The ground-state spin of Cr₇ as a 7-site fragment of the face-centred cubic lattice

All 7 sites are Cr³⁺ (s = 3/2). H = Σ J Sᵢ·Sⱼ over 9 bonds (model values, cm⁻¹):
J = 6 on 1–2, 1–3, 2–3, 2–4, 3–4, 4–6, 5–6, 5–7, 6–7
Without diagonalizing, which total spin from 1/2 to 21/2 has the least energy E(S)? M is the total Sᶻ.

Bounds are rounded outwards (lower ones down, upper ones up). Differences and the percentage come from the printed bounds.

Lieb–Mattis fails on the loop 1–2–3–1, with its 3 antiferromagnetic bonds. A best collinear state turns 2, 3, 6 down and frustrates 2–3, 5–7, for an energy −121.5 + 2×27 = −67.5 and |M| = 3/2.

S(A) sums the spins on the sites A, and a ⊗ b → c gives the sizes of two spins and of their sum. In a coupled state Sᵢ acts as gᵢS(A) (projection theorem), with g = 1 at first. Joining A to B adds the energy K times the product S(A)·S(B), where K = Σ J gᵢgⱼ over the bonds between them:
  Align S(2,3) to 3: g = 1/2, inner bonds 6×2.25 = 13.5.
  S₅ with S₇, 3/2 ⊗ 3/2 → 1: product (2 − 3.75 − 3.75)/2 = −2.75, K = 6, energy −16.5; g scales by 1/2 and 1/2.
  S₁ with S(2,3), 3/2 ⊗ 3 → 3/2: product (3.75 − 3.75 − 12)/2 = −6, K = 2×6×(1/2) = 6, energy −36; g scales by (3.75 − 6)/3.75 = −3/5 and 8/5.
  S(1,2,3) with S₆, 3/2 ⊗ 3/2 → 3: product (12 − 3.75 − 3.75)/2 = 2.25, K = 0, energy 0; g scales by 1/2 and 1/2.
  S(1,2,3,6) with S(5,7), 3 ⊗ 1 → 2: product (6 − 12 − 2)/2 = −4, K = 2×6×(1/2)×(1/2) = 3, energy −12; g scales by (12 − 4)/6 = 4/3 and −1/3.
  S(1,2,3,5,6,7) with S₄, 2 ⊗ 3/2 → 1/2: product (0.75 − 6 − 3.75)/2 = −4.5, K = 2×6×(8/15) + 6×(2/3) = 10.4, energy −46.8.
So min E ≤ 13.5 − 16.5 − 36 − 12 − 46.8 = −97.8, with S = 1/2. A matrix-product state certifies E(1/2) ≤ −100.62. Any sector with a lower bound above that is out.

Split H − 13.6M into solvable pieces, whose minima add up to a lower bound. M′ is a piece's own M:
  3 S₄·S₆ − 3M′ is least at 3/2 ⊗ 3/2 → 0: 3×(−3.75) − 3×0 = −11.25
  S₅·S₇ − 3M′ is least at 3/2 ⊗ 3/2 → 2: −0.75 − 3×2 = −6.75
  1.2 S₂·S(1,4) − 3M′ is least at 3/2 ⊗ 3 → 3/2: 1.2×(−6) − 3×(3/2) = −11.7; likewise S₃·S(1,4)
  2 S₄·S(2,3,6) is least at 3/2 ⊗ 9/2 → 3: 2×(−8.25) = −16.5
  S₆·S(4,5,7) is least at 3/2 ⊗ 9/2 → 3: −8.25
  2 S(1,2,3)² − 6M′ is least at spin 1/2: 2×0.75 − 6×(1/2) = −1.5
  S(2,3,4)² − 3M′ is least at spin 1/2: 0.75 − 3×(1/2) = −0.75
  2.5 S(5,6,7)² − 10.6M′ is least at spin 3/2: 2.5×3.75 − 10.6×(3/2) = −6.525
  0.8 S(1,4)·S(2,3) − 1.6M′ is least at 3 ⊗ 3 → 1: 0.8×(−11) − 1.6×1 = −10.4
Bonds in several pieces get their full J: 4 + 1.2 + 0.8 = 6 on 1–2; 4 + 2 = 6 on 2–3; 2×2 + 1.2 + 0.8 = 6 on 2–4; 3 + 2 + 1 = 6 on 4–6; 5 + 1 = 6 on 5–6, 5–7 (and bonds equivalent by symmetry). The pieces' fields total 6 + 2×3 + 1.6 = 13.6 on 1, 2, 3; 4×3 + 1.6 = 13.6 on 4; 10.6 + 3 = 13.6 on 5, 6, 7. Subtract the squares' s(s+1) terms, 61.875. The sum is −11.25 − 6.75 − 2×11.7 − 16.5 − 8.25 − 1.5 − 0.75 − 6.525 − 10.4 − 61.875 = −147.2, so at M = S, E(S) ≥ −147.2 + 13.6S. That reaches −100.62 at S ≈ 3.43, and excludes S ≥ 7/2.

A moment bound minimizes ⟨H⟩ requiring only ⟨O†O⟩ ≥ 0 for spin polynomials O of a given degree (at degree 3, scalars and vectors on connected sites), and that S² acts as S(S+1) in the moments used. Optimality adds two facts about a sector's lowest state: ⟨[H, Sᵢ·Sⱼ×Sₖ]⟩ = 0, and ⟨[O, [H, O]]⟩ ≥ 0 for O = Σ c Sᵢ·Sⱼ. Certified bounds on E(S) (costs are for S = 1/2), with a dash where one wasn't run:
S | multiplets | degree 1 (12 moments, <0.1 s) ≥ | degree 2 (111, <0.1 s) ≥ | + optimality (111, 0.1 s) ≥ | + degree 3 (308, 0.3 s) ≥ | trial ≤
1/2 | 210 | −122.63 | −101.03 | −100.95 | −100.67 | −100.62
3/2 | 364 | −118.13 | −96.27 | −96.17 | −95.57 | −95.24
5/2 | 426 | −110.63 | −88.20 | – | – | –
7/2 | 400 | −100.13 | −76.87 | – | – | –
The spins not listed are already excluded.

Degree 1 removes none; degree 2 removes S = 3/2 and 5/2. E(1/2) is enclosed to 0.05 cm⁻¹ (0.050% of 100.62). So the ground state has S = 1/2, and not the collinear 3/2. The lowest level of another spin lies between −95.57 + 100.62 = 5.05 and −95.24 + 100.67 = 5.43 cm⁻¹ higher.

Uncertified, symmetrized ⟨Sᵢ·Sⱼ⟩ at S = 1/2 in the last relaxation (trial state in brackets), for one bond of each symmetry class: −2.94 (−2.97) on 1–2, 2.15 (2.25) on 2–3, −2.70 (−2.73) on 2–4, −2.52 (−2.54) on 4–6, −1.27 (−1.17) on 5–6, −2.57 (−2.75) on 5–7.